Raising a lower bound with T1 and T2 operators, a few at a time: one Si–C π bond and one Si–H σ bond of the molecule NCC=[SiH2] with its C2–C3–Si–H10 dihedral at 130°, with one electron added

The molecule C₂H₇NSi (SMILES NCC=[SiH2], with its heavy atoms numbered from the left), turned about its C3–Si bond so that the dihedral C2–C3–Si–H10 is 130° (from 180°). Bond lengths in Å: C3–Si 1.75; Si–H11 1.46. We keep 4 electrons in 4 localized RHF/6-31G* orbitals, and freeze the other 36. Filled in the mean field: 1 = σ(Si–H11), 2 = π(C3–Si). Empty: 3 = π*(C3–Si), 4 = σ*(Si–H11).

Let a_p and b_p remove an up and a down electron from orbital p, and E_pq = a_p†a_q + b_p†b_q. Then H = Σ h_pq E_pq + ½ Σ (pq|rs) (E_pq E_rs − δ_qr E_ps) is defined by these rounded integrals, with h_pq = h_qp and (pq|rs) = (qp|rs) = (rs|pq). Any others are set to zero. That can drop small repulsion integrals. With that and the rounding, this H is only a model of the active space. Energies are in millihartree.
h11 = −1649, h22 = −1155, h33 = −1000, h44 = −971, h12 = −31, h13 = 8, h14 = 19, h23 = 39, h24 = −9, h34 = −51
(11|11) = 588, (11|22) = 243, (11|33) = 276, (11|44) = 504, (22|22) = 376, (22|33) = 360, (22|44) = 263, (33|33) = 371, (33|44) = 289, (44|44) = 479
(12|12) = 7, (13|13) = 16, (14|14) = 118, (23|23) = 106, (24|24) = 9, (34|34) = 18
(11|12) = 4, (11|14) = −78, (11|23) = −57, (11|24) = 6, (11|34) = −6, (22|12) = 2, (22|13) = −6, (22|14) = 32, (22|23) = 63, (22|24) = −2, (22|34) = −10, (33|13) = −5, (33|14) = 36, (33|23) = 43, (33|24) = −6, (33|34) = −7, (44|13) = 7, (44|14) = −66, (44|23) = −46, (44|24) = 3
(12|13) = −10, (12|23) = −3, (12|24) = 6, (12|34) = −9, (13|23) = −2, (13|24) = −8, (13|34) = 14, (14|23) = −7, (14|24) = −4, (14|34) = 11, (23|24) = −8, (23|34) = −11, (24|34) = −9

Here we add one electron, and keep the same orbitals and geometry.

E₀ is the lowest energy of this finite-basis H for 5 electrons with total spin 1/2. ⟨H⟩ is linear in the moments γ_pq = ⟨E_pq⟩ and Γ(pq|rs) = ⟨E_pq E_rs⟩ − δ_qr γ_ps, the spin-free one- and two-electron reduced density matrices (RDMs). As H is real, we can take the state to be real, with γ_pq = γ_qp and Γ(pq|rs) = Γ(rs|pq) = Γ(qp|sr). Minimizing ⟨H⟩ over all values of the moments that meet a chosen set of necessary conditions is a semidefinite program, and gives a lower bound (the variational 2-RDM method, or bootstrap).

Our operators are the excitations E_pq, the triplet excitations M_pq = √6 b_p†a_q, the singlet pairs S_pq = b_q a_p + b_p a_q, the triplet pairs T_pq = √6 a_q a_p, the hole pairs S† and T†, and c_p = √2 a_p and c†. The square roots only clear fractions. Averaging a state over all directions of its spin leaves γ and Γ unchanged, so we always do so, for trial states too. Then γ and Γ determine the averages of our operators' products, through ⟨a_p†a_q⟩ = γ_pq/2, ⟨a_p†b_r†b_s a_q⟩ = [2Γ(pq|rs) + Γ(ps|rq)]/6 and ⟨a_p†a_r†a_s a_q⟩ = [Γ(pq|rs) − Γ(ps|rq)]/6, and the same with a and b exchanged.

The N-representability conditions that we impose are:
- Sum rules, two for the number of electrons and one for the total spin: Σ γ_pp = 5, Σ_r Γ(pq|rr) = 4γ_pq and Σ Γ(pq|qp) = −4.
- The square O†O has ⟨O†O⟩ ≥ 0 for every real combination O of the operators in a chosen basis, so that their moment matrix ⟨A†B⟩ is positive semidefinite. It has a block for each type of operator, and the constant 1 counts as type E. Complete blocks give the P (S, T), Q (S†, T†) and G (E, M) conditions.

For a cubic operator O, the three-body terms cancel in the anticommutator {O†, O} = O†O + OO†, which we take as its square. So ⟨{O†, O}⟩ ≥ 0 is one more condition on the same moments (Erdahl). Cubic operators in the basis get blocks of their own, with entries ⟨{A†, B}⟩. The blocks Ec and Ma hold the products E_pq c_r (spin 1/2) and M_pq a_r (spin 3/2), and if complete they give the T2 condition. Sc and Ta hold S_pq c_r (spin 1/2) and T_pq a_r (spin 3/2), and give T1. Not all are independent, as S_pq c_r + S_qr c_p + S_rp c_q = 0. As in the T2′ condition, block Ec can also take linear operators L′ and L″, through ⟨(O + L′)†(O + L′) + (O + L″)(O + L″)†⟩ ≥ 0.

This H is small enough to diagonalize, so we do that first. To make a trial state, we take the main kets of the exact lowest state, and optimize and round their amplitudes. This trial state, which we don't normalize, gives an upper bound. In its kets, pq creates the singlet pair a_p†b_q† + a_q†b_p†, pp creates a_p†b_p†, and a lone p creates a_p†.
ψ = 500|11 22 3⟩ + 123|11 22 4⟩ + 83|11 33 2⟩ − 42|22 44 3⟩ − 19|11 33 4⟩ + 12|22 34 1⟩ + 11|11 23 4⟩ − 11|14 22 3⟩ − 7|33 44 2⟩ − 6|11 44 2⟩ − 6|14 33 2⟩ − 5|11 44 3⟩ + 4|11 34 2⟩ − 3|24 33 1⟩ − 2|12 44 3⟩
Its energy is U ≈ −3574.438, and its correlation energy, counted from the determinant of its most occupied natural orbitals, is 14.0. The orbitals hold 1.98, 1.97, 0.97 and 0.07 electrons, each rounded separately. By the gap we mean U minus the lower bound, and by a gain or loss a rise or fall of the lower bound. We also use E₀ to judge our progress and decide when to stop.

We start with every linear and quadratic operator in the basis. The bound is then −3575.454.

At each step we look for single operators or small groups that would rule out the current minimizer, and shortlist them, mainly by cheap estimates that use ψ. We try each candidate by solving again, and keep the one that raises the bound most per operator. Those that we show or work through are picked afterwards: the winner, and a sample that favours large gains and violations. Choices are made before rounding, and ties or very near ties are broken arbitrarily. Gains, losses and computed bounds follow from the rounded gaps, so a very small gain or loss shows as zero. Moments, matrix entries, weights and other diagnostics are each rounded from unrounded values, so they can disagree in the last digits, or show as zero when small. Numbers are computed in floating point unless they are called proved. Proved bounds are rounded outwards, and the windows between them come from the printed numbers, as do percentages. By the minimizer we mean the optimal moments, taken near their analytic centre if they aren't unique.

In tables, O combines the new operators, and perhaps some already in the basis, so that its square has a negative average at the minimizer.

Steps 1 to 4, showing only what we keep:
step | gap | add | O | ⟨{O†, O}⟩ | in ψ | gain
1 | 1.016 | S13c4, S44c1 | S13c4 − 0.5 S44c1 | −0.011 | 0.0036 | 0.159
2 | 0.857 | S14c3 | S13c4 − 0.7 S44c1 + 0.5 S14c3 | −0.0048 | 0.0046 | 0.069
3 | 0.788 | S44c3 | S13c4 − 0.7 S44c1 + 0.6 S14c3 − 0.03 S44c3 | −0.0032 | 0.0037 | 0.064
4 | 0.724 | S11c4 | S13c4 + 0.7 S14c3 − 0.6 S44c1 + 0.1 S11c4 − 0.03 S44c3 | −0.0022 | 0.0021 | 0.047

The dual solution is a certificate: it writes ⟨H⟩ as the bound plus nonnegative terms, such as weighted squares. A term's slack is its value in ψ, so the slacks add up to the gap and show where the bound, or ψ, falls short. In a tight certificate, an operator's square can therefore have a large weight only if the operator nearly annihilates ψ. A certificate's split into squares isn't unique, so squares that we quote in different places can come from different splits.

Step 5. The gap is 0.677. We try 23 candidates, and show 9.
Slack in each block or other part of the certificate, leaving out any that rounds to zero: E 0.10, M 0.19, S 0.01, S† 0.17, T† 0.13, Sc 0.08.
Terms with most slack, taking at most one from each block: the square of T23† + 0.51 T14† + 0.43 T24† − 0.18 T12† + … with weight 53 has 0.11; the square of M14 − 0.21 M24 − 0.18 M11 + 0.16 M23 + … with weight 120 has 0.11.
(a) The minimizer has γ44 = 0.0763 (0.0737 in ψ). For A = S44c2, B = S44c3 and C = S11c2,
⟨{A†, A}⟩ = 8 − 4γ22 − 8γ44 + 4Γ(22|44) + 4Γ(44|44) = 0.1382
⟨{A†, B}⟩ = −4γ23 + 4Γ(23|44) = 0.576, ⟨{B†, B}⟩ = 8 − 4γ33 − 8γ44 + 4Γ(33|44) + 4Γ(44|44) = 3.67
⟨{A†, C}⟩ = 4Γ(14|14) = −0.638, ⟨{B†, C}⟩ = 0, ⟨{C†, C}⟩ = 8 − 8γ11 − 4γ22 + 4Γ(11|11) + 4Γ(11|22) = 7.82
So O = A − 0.16B + 0.08C has ⟨{O†, O}⟩ = −0.0042, against 0.0043 in ψ.
Adding S11c2 and S44c2 gains 0.067, and separately they gain 0.006 and 0.002.
(b) The minimizer has γ44 = 0.0763 (0.0737 in ψ) and Γ(34|34) = −0.0062 (−0.0036 in ψ; coefficient 18 in ⟨H⟩, counting every term with this moment). For A = S44c1, B = S33c1, C = S23c1 and D = S22c1,
⟨{A†, A}⟩ = 8 − 4γ11 − 8γ44 + 4Γ(11|44) + 4Γ(44|44) = 0.0047
⟨{A†, B}⟩ = 4Γ(34|34) = −0.0248, ⟨{B†, B}⟩ = 8 − 4γ11 − 8γ33 + 4Γ(11|33) + 4Γ(33|33) = 0.1943
⟨{A†, C}⟩ = 4Γ(24|34) = 0.079, ⟨{B†, C}⟩ = −4γ23 + 2Γ(11|23) + 4Γ(23|33) = −0.587, ⟨{C†, C}⟩ = 4 − 2γ11 − 2γ22 − 2γ33 + Γ(11|22) + Γ(11|33) + 2Γ(22|33) + 2Γ(23|32) = 1.87
⟨{A†, D}⟩ = 4Γ(24|24) = −0.141, ⟨{B†, D}⟩ = 4Γ(23|23) = −0.087, ⟨{C†, D}⟩ = −4γ23 + 2Γ(11|23) + 4Γ(22|23) = −0.55, ⟨{D†, D}⟩ = 8 − 4γ11 − 8γ22 + 4Γ(11|22) + 4Γ(22|22) = 7.73
So O = A + 0.8B + 0.2C + 0.04D has ⟨{O†, O}⟩ = −0.0053, against 0.0071 in ψ.
Adding S22c1, S23c1 and S33c1 gains 0.212, and separately they gain 0.026, 0.038 and 0.040.
Gains from other candidates: E11c3 and E13c1 → 0.012; S11c2, S33c2 and S44c2 → 0.081; S12c3 → 0.036; S12c4 → 0.031; S23c1 → 0.038; S24c1 → 0.030; S33c1 → 0.040.
We keep S22c1, S23c1 and S33c1. The new certificate has S22c1 in the square of S13c4 + 0.48 S14c3 + 0.27 S33c1 + 0.03 S22c1 + …, with weight 81, and its cross terms with S22c1 supply −14 of the coefficient −16 of Γ(23|24) in ⟨H⟩.

Step 6. The gap is 0.465. We try 22 candidates, and show 9.
Slack by part: E 0.059, M 0.112, S† 0.121, T† 0.041, Sc 0.132.
(a) For A = E13c1, B = E11c3 and C = E14c2,
⟨{A†, A}⟩ = 2γ11 − Γ(11|11) + Γ(11|33) + 2Γ(13|31) = 1.9811
⟨{A†, B}⟩ = −γ11 − Γ(11|11) = −3.9636, ⟨{B†, B}⟩ = 2γ11 + 2Γ(11|11) = 7.9272
⟨{A†, C}⟩ = Γ(12|34) = −0.0095, ⟨{B†, C}⟩ = Γ(14|32) = 0.008, ⟨{C†, C}⟩ = 2γ11 − Γ(11|22) + 2Γ(14|41) + Γ(22|44) = 0.08
So O = A + 0.5B + 0.1C has ⟨{O†, O}⟩ = −0.0010, against 0.0017 in ψ.
Adding E11c3, E13c1 and E14c2 gains 0.012, though none of them helps alone.
(b) The minimizer has Γ(12|31) = 0.1408 (0.1438 in ψ; coefficient −20 in ⟨H⟩) and γ23 = −0.1431 (−0.1453 in ψ; coefficient 78 in ⟨H⟩). For A = S13c4, B = S12c4, C = S12c3 and D = S22c1,
⟨{A†, A}⟩ = 4 − 2γ11 − 2γ33 − 2γ44 + 2Γ(11|33) + Γ(11|44) + 2Γ(13|31) + Γ(33|44) = 0.0025
⟨{A†, B}⟩ = −2γ23 + 2Γ(11|23) + 2Γ(12|31) + Γ(23|44) = 0.0055, ⟨{B†, B}⟩ = 4 − 2γ11 − 2γ22 − 2γ44 + 2Γ(11|22) + Γ(11|44) + 2Γ(12|21) + Γ(22|44) = 0.1140
⟨{A†, C}⟩ = γ24 − Γ(11|24) − Γ(12|41) + Γ(23|34) = 0.0376, ⟨{B†, C}⟩ = −2γ34 + Γ(11|34) + Γ(22|34) = 0.4501, ⟨{C†, C}⟩ = 4 − 2γ11 − 2γ22 − 2γ33 + 2Γ(11|22) + Γ(11|33) + 2Γ(12|21) + Γ(22|33) = 1.867
⟨{A†, D}⟩ = −2Γ(23|24) = −0.093, ⟨{B†, D}⟩ = 2γ24 + 2Γ(12|41) − 2Γ(22|24) = 0.05, ⟨{C†, D}⟩ = 2γ23 + 2Γ(12|31) − 2Γ(22|23) = 0.28, ⟨{D†, D}⟩ = 8 − 4γ11 − 8γ22 + 4Γ(11|22) + 4Γ(22|22) = 7.72
So O = A + 0.5B − 0.15C + 0.01D has ⟨{O†, O}⟩ = −0.0017, against 0.0016 in ψ.
Adding S12c3 and S12c4 gains 0.078, and separately they gain 0.024 and 0.007.
Gains from other candidates: E11c3 and E13c1 → 0.005; S12c3, S12c4 and S24c1 → 0.085; S13c2 → 0.024; S14c2 → 0.011; S24c1 → 0.004; S33c4 → 0.026; S44c2 → 0.003.
We keep S12c3 and S12c4. The new certificate has S12c3 in the square of S13c4 + 0.48 S14c3 + 0.46 S44c1 + 0.23 S12c4 − 0.07 S12c3 + …, with weight 84, and its cross terms with S12c3 supply −2.7 of the coefficient −12 of Γ(11|34) in ⟨H⟩.

Step 7. The gap is 0.387. We try 16 candidates, and show 7.
The minimizer has γ44 = 0.0752 (0.0737 in ψ). For A = S44c2, B = S44c3, C = S11c4 and D = S11c2,
⟨{A†, A}⟩ = 8 − 4γ22 − 8γ44 + 4Γ(22|44) + 4Γ(44|44) = 0.1414
⟨{A†, B}⟩ = −4γ23 + 4Γ(23|44) = 0.5799, ⟨{B†, B}⟩ = 8 − 4γ33 − 8γ44 + 4Γ(33|44) + 4Γ(44|44) = 3.669
⟨{A†, C}⟩ = −4Γ(12|14) = 0.0119, ⟨{B†, C}⟩ = −4Γ(13|14) = −0.069, ⟨{C†, C}⟩ = 8 − 8γ11 − 4γ44 + 4Γ(11|11) + 4Γ(11|44) = 0.23
⟨{A†, D}⟩ = 4Γ(14|14) = −0.6318, ⟨{B†, D}⟩ = 0, ⟨{C†, D}⟩ = −4γ24 + 4Γ(11|24) = −0.112, ⟨{D†, D}⟩ = 8 − 8γ11 − 4γ22 + 4Γ(11|11) + 4Γ(11|22) = 7.81
So O = A − 0.16B − 0.1C + 0.08D has ⟨{O†, O}⟩ = −0.0018, against 0.0039 in ψ.
Adding S11c2 and S44c2 gains 0.076, and separately they gain 0.018 and 0.013.
Other candidates:
add | O | ⟨{O†, O}⟩ | in ψ | gain
S11c2 | S44c1 − 0.7 S13c4 − 0.54 S12c4 + 0.15 S12c3 − 0.02 S23c1 + 0.015 S11c2 | −0.00054 | 0.00085 | 0.018
S11c2, S22c3, S44c2 | S44c2 − 0.16 S44c3 − 0.1 S11c4 + 0.08 S11c2 + 0.01 S22c3 | −0.0023 | 0.0035 | 0.083
S11c2, S34c2, S44c2 | S44c2 − 0.2 S34c2 − 0.16 S44c3 + 0.08 S11c2 | −0.0021 | 0.0027 | 0.096
S14c2 | S44c1 − 0.53 S12c4 − 0.5 S14c2 − 0.22 S23c1 − 0.2 S33c1 | −0.00037 | 0.00087 | 0.007
S24c1 | S44c1 + 0.9 S24c1 − 0.4 S12c4 − 0.4 S13c4 − 0.24 S23c1 + 0.11 S12c3 | −0.0011 | 0.0020 | 0.007
S44c2 | S13c4 + 0.96 S12c4 − 0.25 S12c3 + 0.23 S44c2 − 0.024 S44c3 + 0.02 S22c1 | −0.00031 | 0.0025 | 0.013
We keep S11c2 and S44c2.

Step 8. The gap is 0.311. We try 14 candidates, and show 4.
Terms with most slack: the square of S13c4 + 0.51 S14c3 + 0.29 S33c1 + 0.2 S12c4 + … with weight 106 has 0.08; the square of S12† + 0.78 S23† + 0.76 S33† + 0.56 S22† + … with weight 48 has 0.040.
add | O | ⟨{O†, O}⟩ | in ψ | gain
S23c4, S33c2, S33c4 | S13c4 − S33c4 − 0.4 S23c4 + 0.23 S44c3 − 0.2 S33c2 − 0.04 S12c3 | −0.0013 | 0.0050 | 0.057
S24c3, S33c4 | S44c2 + 0.8 S13c4 − 0.68 S33c4 + 0.4 S24c3 + 0.08 S11c2 + 0.01 S22c1 | −0.0012 | 0.0029 | 0.062
S33c4 | (no short one found with round coefficients and a sizeable violation) | – | – | 0.041
S34c2 | S44c2 − 0.36 S34c2 − 0.16 S44c3 + 0.15 S12c4 + 0.08 S11c2 + 0.03 S23c1 | −0.00034 | 0.0016 | 0.020
We keep S33c4, which takes three electrons from π*(C3–Si) and σ*(Si–H11).

Step 9. The gap is 0.270. We try 11 candidates, and show 4.
Slack by part: E 0.054, M 0.030, S† 0.049, T† 0.005, Sc 0.132.
add | O | ⟨{O†, O}⟩ | in ψ | gain
S14c2 | S12c4 + S14c2 − 0.6 S44c1 + 0.26 S23c1 + 0.01 S11c2 | −0.00072 | 0.0012 | 0.028
S22c3, S33c2 | S33c2 + 0.4 S33c1 − 0.16 S22c3 + 0.13 S23c1 + 0.01 S22c1 + 0.01 S44c3 | −0.0011 | 0.00027 | 0.018
S24c1 | S24c1 + 0.6 S44c1 − 0.26 S23c1 − 0.01 S11c2 | −0.00072 | 0.0012 | 0.028
S34c2 | S44c2 − 0.36 S34c2 − 0.16 S44c3 + 0.14 S12c4 − 0.09 S33c1 + 0.08 S11c2 | −0.00026 | 0.0014 | 0.013
We keep S14c2, which takes three electrons from σ(Si–H11), π(C3–Si) and σ*(Si–H11).

Step 10. The gap is 0.242. We try 10 candidates, and show 2.
add | O | ⟨{O†, O}⟩ | in ψ | gain
S11c3 | (no short one found with round coefficients and a sizeable violation) | – | – | 0.021
S22c3, S33c2 | S33c2 + 0.17 S33c1 − 0.16 S22c3 + 0.06 S23c1 + 0.01 S44c3 | −0.00088 | 0.00047 | 0.023
We keep S11c3, which takes three electrons from σ(Si–H11) and π*(C3–Si).

Step 11. The gap is 0.221. We try 7 candidates, and show 3.
Terms with most slack: the square of S13c4 + 0.54 S14c3 + 0.25 S44c1 + 0.24 S33c1 + … with weight 97 has 0.06; the square of E24 + 0.75 E14 − 0.64 E33 + 0.9 + … with weight 61 has 0.024.
add | O | ⟨{O†, O}⟩ | in ψ | gain
S22c3, S33c2 | S33c2 + 0.2 S33c1 − 0.16 S22c3 + 0.06 S23c1 + 0.01 S44c3 | −0.00088 | 0.00047 | 0.023
S24c3 | (no short one found with round coefficients and a sizeable violation) | – | – | 0.013
S34c2 | S44c2 − 0.4 S34c2 − 0.16 S44c3 − 0.12 S14c2 + 0.08 S11c2 − 0.01 S11c3 | −0.00055 | 0.00065 | 0.011
We keep S24c3, which takes three electrons from π(C3–Si), π*(C3–Si) and σ*(Si–H11). Since S24c3 takes an electron from the nearly empty σ*(Si–H11), and its adjoint puts an electron into the nearly full π(C3–Si), both nearly annihilate ψ, and its square averages to only 0.018 there. The new certificate has S24c3 in the square of S13c4 + 0.86 S44c2 + 0.68 S44c1 + 0.32 S24c3 + …, with weight 16.

Step 12. The gap is 0.208. We try 8 candidates, and show 7.
The minimizer has Γ(33|33) = 0.0523 (0.0534 in ψ). For A = S33c2, B = S22c3 and C = S44c3,
⟨{A†, A}⟩ = 8 − 4γ22 − 8γ33 + 4Γ(22|33) + 4Γ(33|33) = 0.0985
⟨{A†, B}⟩ = 4γ23 − 4Γ(22|23) − 4Γ(23|33) = 0.6031, ⟨{B†, B}⟩ = 8 − 8γ22 − 4γ33 + 4Γ(22|22) + 4Γ(22|33) = 3.673
⟨{A†, C}⟩ = −4Γ(24|34) = −0.064, ⟨{B†, C}⟩ = 4Γ(24|24) = −0.10, ⟨{C†, C}⟩ = 8 − 4γ33 − 8γ44 + 4Γ(33|44) + 4Γ(44|44) = 3.67
So O = A − 0.16B + 0.01C has ⟨{O†, O}⟩ = −0.0011, against 0.00075 in ψ.
Adding S22c3 and S33c2 gains 0.032, and separately they gain 0.003 and 0.003.
Gains from other candidates: S22c3 → 0.003; S22c3 and S23c4 → 0.021; S22c3 and S34c2 → 0.021; S22c4 → 0.005; S23c4 → 0.006; S34c2 → 0.006.
We keep S22c3 and S33c2. To see why S33c2 and S22c3 go together, note that S33c2|11 33 2⟩ = S22c3|11 22 3⟩. These kets have amplitudes 83 and 500 in ψ, so they cancel in S33c2 − 0.17 S22c3. Its square averages to 0.0011 in ψ, against 0.10 for S33c2 alone.

Step 13. The gap is 0.176. We try 3 candidates, and show 1.
Slack by part: E 0.020, M 0.026, S† 0.036, Sc 0.094.
add | O | ⟨{O†, O}⟩ | in ψ | gain
S23c4 | (no short one found with round coefficients and a sizeable violation) | – | – | 0.018
We keep S23c4, which takes three electrons from π(C3–Si), π*(C3–Si) and σ*(Si–H11). Since S23c4 takes an electron from the nearly empty σ*(Si–H11), and its adjoint puts an electron into the nearly full π(C3–Si), both nearly annihilate ψ, and its square averages to only 0.019 there. The new certificate has S23c4 in the square of S13c4 − 0.92 S44c2 − 0.75 S44c1 − 0.51 S23c4 − 0.37 S33c2 + …, with weight 13, and its cross terms with S23c4 supply −14 of the coefficient −16 of Γ(23|42) in ⟨H⟩.

Step 14. The gap is 0.158. We try 1 candidate.
Terms with most slack: the square of S13c4 + 0.51 S14c3 + 0.2 S33c1 + 0.19 S44c1 + … with weight 111 has 0.038; the square of M14 − 0.2 M11 − 0.16 M13 + 0.09 M24 + … with weight 68 has 0.024; the square of S12† + 0.62 S22† + 0.53 S11† − 0.44 S14† + … with weight 82 has 0.017.
Gains from some candidates: S22c4 → 0.004.
We keep S22c4, which takes three electrons from π(C3–Si) and σ*(Si–H11).

Step 15. The gap is 0.154.
We find no single operator or small group that rules out the minimizer.
A larger group can help where its members can't. So when progress is slow, we may also add many of a block's operators at once, and repeatedly drop those that the certificate needs least. Of the groups along the way that are small enough for one step (never over 14) and keep over 15% of the gain that the pruning starts with, we take the one that gains most per operator. Blocks that are hardly violated or lack fewer than four operators are left out. A dash means that the operators added gain too little to be worth pruning, or that pruning left no such group. In block Ec the pruning starts from only 64 of the missing operators.
block | lowest eigenvalue if complete | missing operators | gain from all | group left by pruning | its gain | per operator
Ec | −0.0023 | 72 | 0.131 | – | – | –
Ma | −0.00087 | 24 | 0.048 | M11a4, M12a3, M12a4, M13a4, M21a3, M21a4, M22a3, M22a4, M23a4, M31a2, M31a3, M41a2, M41a3 | 0.038 | 0.0029
We keep M11a4, M12a3, M12a4, M13a4, M21a3, M21a4, M22a3, M22a4, M23a4, M31a2, M31a3, M41a2 and M41a3.

Step 16. The gap is 0.116. We try 10 candidates, and show 4.
Slack by part: E 0.021, M 0.018, S† 0.022, T† 0.001, Ma 0.016, Sc 0.038.
Gains from some candidates: M21a2 → 0.001; M21a2, M33a4 and M41a4 → 0.003; M21a2 and M43a4 → 0.002; M33a4 → 0.002.
We again add many operators at once and prune them. In block Ec the pruning starts from only 64 of the missing operators.
block | lowest eigenvalue if complete | missing operators | gain from all | group left by pruning | its gain | per operator
Ec | −0.0018 | 72 | 0.093 | – | – | –
Ma | −0.00030 | 11 | 0.010 | M32a4, M33a4 | 0.006 | 0.0030
We keep M32a4 and M33a4.

At step 14 we also tried adding many operators at once and pruning them, but got no better small group. With 35 operators added, the bound is −3574.548 and the gap is 0.110. We stop here, after trying two more steps and undoing them, because they gain little per operator. The first one's best candidate, M41a4 and M43a4, would gain 0.001, which is only 0.0005 per operator. Adding many operators at once and pruning them gives no better small group.

Gains from completing one block: Ec → 0.087; Ma → 0.004; Sc → 0.000; Ta → 0.000.
Completing every cubic block would leave a gap of 0.023.

To see which of the first 15 choices still matter, we take each out of the final basis in turn:
operators | gain when added | loss if removed now
S13c4, S44c1 | 0.159 | 0.148
S14c3 | 0.069 | 0.165
S44c3 | 0.064 | 0.020
S11c4 | 0.047 | 0.007
S22c1, S23c1, S33c1 | 0.212 | 0.135
S12c3, S12c4 | 0.078 | 0.094
S11c2, S44c2 | 0.076 | 0.063
S33c4 | 0.041 | 0.023
S14c2 | 0.028 | 0.024
S11c3 | 0.021 | 0.021
S24c3 | 0.013 | 0.028
S22c3, S33c2 | 0.032 | 0.023
S23c4 | 0.018 | 0.013
S22c4 | 0.004 | 0.004
M11a4, M12a3, M12a4, M13a4, M21a3, M21a4, M22a3, M22a4, M23a4, M31a2, M31a3, M41a2, M41a3 | 0.038 | 0.044

A cheaper search takes the candidate with the highest score per operator at each step, without trying the others. Let −v be the lowest eigenvalue that the candidate's block would have at the minimizer, and s the average in ψ of that eigenvector's square. To offset the factors √6, we divide the violations in blocks Ma and Ta by 1.5 before comparing them. From the same start, each score picks up to 13 operators, and stops sooner if it finds no candidate that fits. These are its picks, and the gap after each:
By the violation v: S13c4 → 0.952; S34c1 and S44c1 → 0.788; S11c4 and S33c4 → 0.674; S22c1, S23c1 and S33c1 → 0.443; S12c3, S12c4 and S24c1 → 0.356; S11c2 and S44c2 → 0.267.
By the relative violation v/(v + s): S13c4 → 0.952; S44c1 → 0.857; S14c3 → 0.788; S33c1 → 0.749; S44c3 → 0.682; S11c4 → 0.637; S22c1 → 0.605; S23c1 → 0.465; S11c2 → 0.453; S44c2 → 0.411; S24c1 → 0.373; S12c3 and S12c4 → 0.294.
By their product v²/(v + s): S13c4 and S44c1 → 0.857; S11c4, S33c4 and S34c1 → 0.674; S22c1, S23c1 and S33c1 → 0.443; S12c3, S12c4 and S24c1 → 0.356; S11c2 and S44c2 → 0.267.
The search above left 0.270 after 13 operators.

The sum-of-squares certificate for the conditions that we chose, rounded to rational numbers and verified in exact arithmetic, proves E₀ ≥ −3574.549. These are some of its main squares:
weight | operator | slack
152 | S11† − 0.24 S12† − 0.12 S22† + 0.09 S44† + … | 0.004
46 | S33† + 0.46 S34† + 0.33 S13† + 0.18 S22† + … | 0.001
57 | S13c4 + 0.51 S14c3 + 0.24 S33c2 + 0.24 S33c1 + … | 0.013
44 | M21a4 − 0.99 M11a4 + 0.42 M22a4 − 0.32 M12a4 + … | 0.013
25 | S44c2 − 0.65 S14c2 + 0.35 S23c4 + 0.32 S24c3 + … | 0.013
15 | S14c2 + 0.65 S14c3 − 0.62 S44c1 + 0.57 S12c4 + … | 0.007
Note that S33†|11 22 4⟩ = −2 S34†|11 22 3⟩. These kets have amplitudes 123 and 500 in ψ, so they cancel in S33† + 0.49 S34†. Its square averages to 0.015 in ψ, against 0.22 for S33† alone.

With the trial state, we have proved −3574.549 ≤ E₀ ≤ −3574.437, a window of 0.112, or 0.80% of ψ's correlation energy. Our earlier diagonalization gave E₀ ≈ −3574.461, so the lower bound is off by 0.088 and the upper by 0.024.